Two unequal rooms joined by two doors

The hard box 0 < x < 7, 0 < y < 3 has a thin hard wall at x = 5, open for 0 < y < 1 and 2 < y < 3. Bound the lowest levels of the continuum −∇².

Bounds, including those on the lowest level's shift, are rounded outwards (lower ones down, upper ones up). Gaps, percentages and the shift come from the printed numbers.

Without the wall, the first levels are 58π²/441 = 1.298 and 85π²/441 = 1.902. With the doors shut, the first is 34π²/225 = 1.491407. At energy E, the mode sin qy with q = mπ/3 has κ = √(q² − E), and with unit value at the wall and zero at both ends, its slope drops there by D = κ(coth 5κ + coth 2κ).

Weinstein's method lowers the levels by relaxing ψ = 0 on the wall to the single condition ∫gψ dy = 0. Take g = 3 on (1, 1.25), 2 on (1.25, 1.75) and 3 on (1.75, 2), so that G = ∫g sin qy dy = [3 cos(q) − cos(5q/4) + cos(7q/4) − 3 cos(2q)]/q. At E = 1.47:

m | κ | D | G | G²/D ≤
1 | 0.611046i | −6.836 | 2.3705 | −0.8220
3 | 2.8982 | 5.7965 | −1.4597 | 0.3676
5 | 5.094 | 10.19 | 0.204 | 0.0041
7 | 7.229 | 14.46 | 0.673 | 0.0314
9 | 9.346 | 18.69 | −0.787 | 0.0332
11 | 11.455 | 22.91 | 0.305 | 0.0041
13 | 13.56 | 27.12 | 0.258 | 0.0025
15 | 15.66 | 31.32 | −0.472 | 0.0072
17 | 17.76 | 35.52 | 0.277 | 0.0022
19 | 19.86 | 39.72 | 0.054 | 0.0001

The modes that the table skips have G = 0. The later terms add at most 0.0048, for a total of at most −0.3648. A negative total means that the constraint removes the one level below E, so λ₁ ≥ 1.47. From above, let ψ solve −∇²ψ = Eψ in each room. Across the doors it is piecewise linear, with 0 at the ends and 1 at 0.5 and 1 at 2.5. Its transform is F = [4 sin(q/2) − 2 sin(q) − 2 sin(2q) + 4 sin(5q/2)]/q². At E = 1.49:

m | κ | D | F | F²D ≤
1 | 0.627198i | −111.74 | 0.4887 | −26.68
3 | 2.895 | 5.790 | 0.811 | 3.81
5 | 5.092 | 10.18 | 0.272 | 0.76
7 | 7.228 | 14.46 | −0.139 | 0.28
9 | 9.345 | 18.69 | −0.090 | 0.16
11 | 11.454 | 22.91 | −0.004 | 0.01
13 | 13.56 | 27.12 | 0.003 | 0.01
15 | 15.66 | 31.32 | 0.032 | 0.04
17 | 17.76 | 35.52 | 0.0236 | 0.02
19 | 19.86 | 39.72 | −0.019 | 0.02

The modes that the table skips have F = 0. The later terms add at most 0.05, for a total of at most −21.52. This has the sign of ∫|∇ψ|² − Eψ², so λ₁ ≤ 1.49. With several functions of each kind the sums become matrices, whose negative eigenvalues count the levels. The first row below starts afresh, with a constant g on each piece of wall and a single hat function in each door, and later rows subdivide these, most finely near the wall's tips.

functions g, ψ | λ₁ | λ₂ | λ₃ | λ₄ | λ₁'s gap/shift | time
1, 2 | 1.4783 to 1.4842 | 2.610 to 2.643 | 3.352 to 3.443 | 4.537 to 4.582 | 53% | 0.1 s
4, 4 | 1.4791 to 1.4819 | 2.615 to 2.631 | 3.365 to 3.407 | 4.544 to 4.565 | 25% | 0.2 s
8, 10 | 1.47986 to 1.48056 | 2.619 to 2.624 | 3.377 to 3.388 | 4.550 to 4.556 | 6.3% | 0.2 s
18, 24 | 1.480157 to 1.480211 | 2.621 to 2.622 | 3.381 to 3.383 | 4.552 to 4.553 | 0.48% | 0.3 s

The shift of λ₁ from the shut room is 0.01119 to 0.01125, and the table divides by the first. That is 5.8% of what removing the wall would give, with 67% of it open.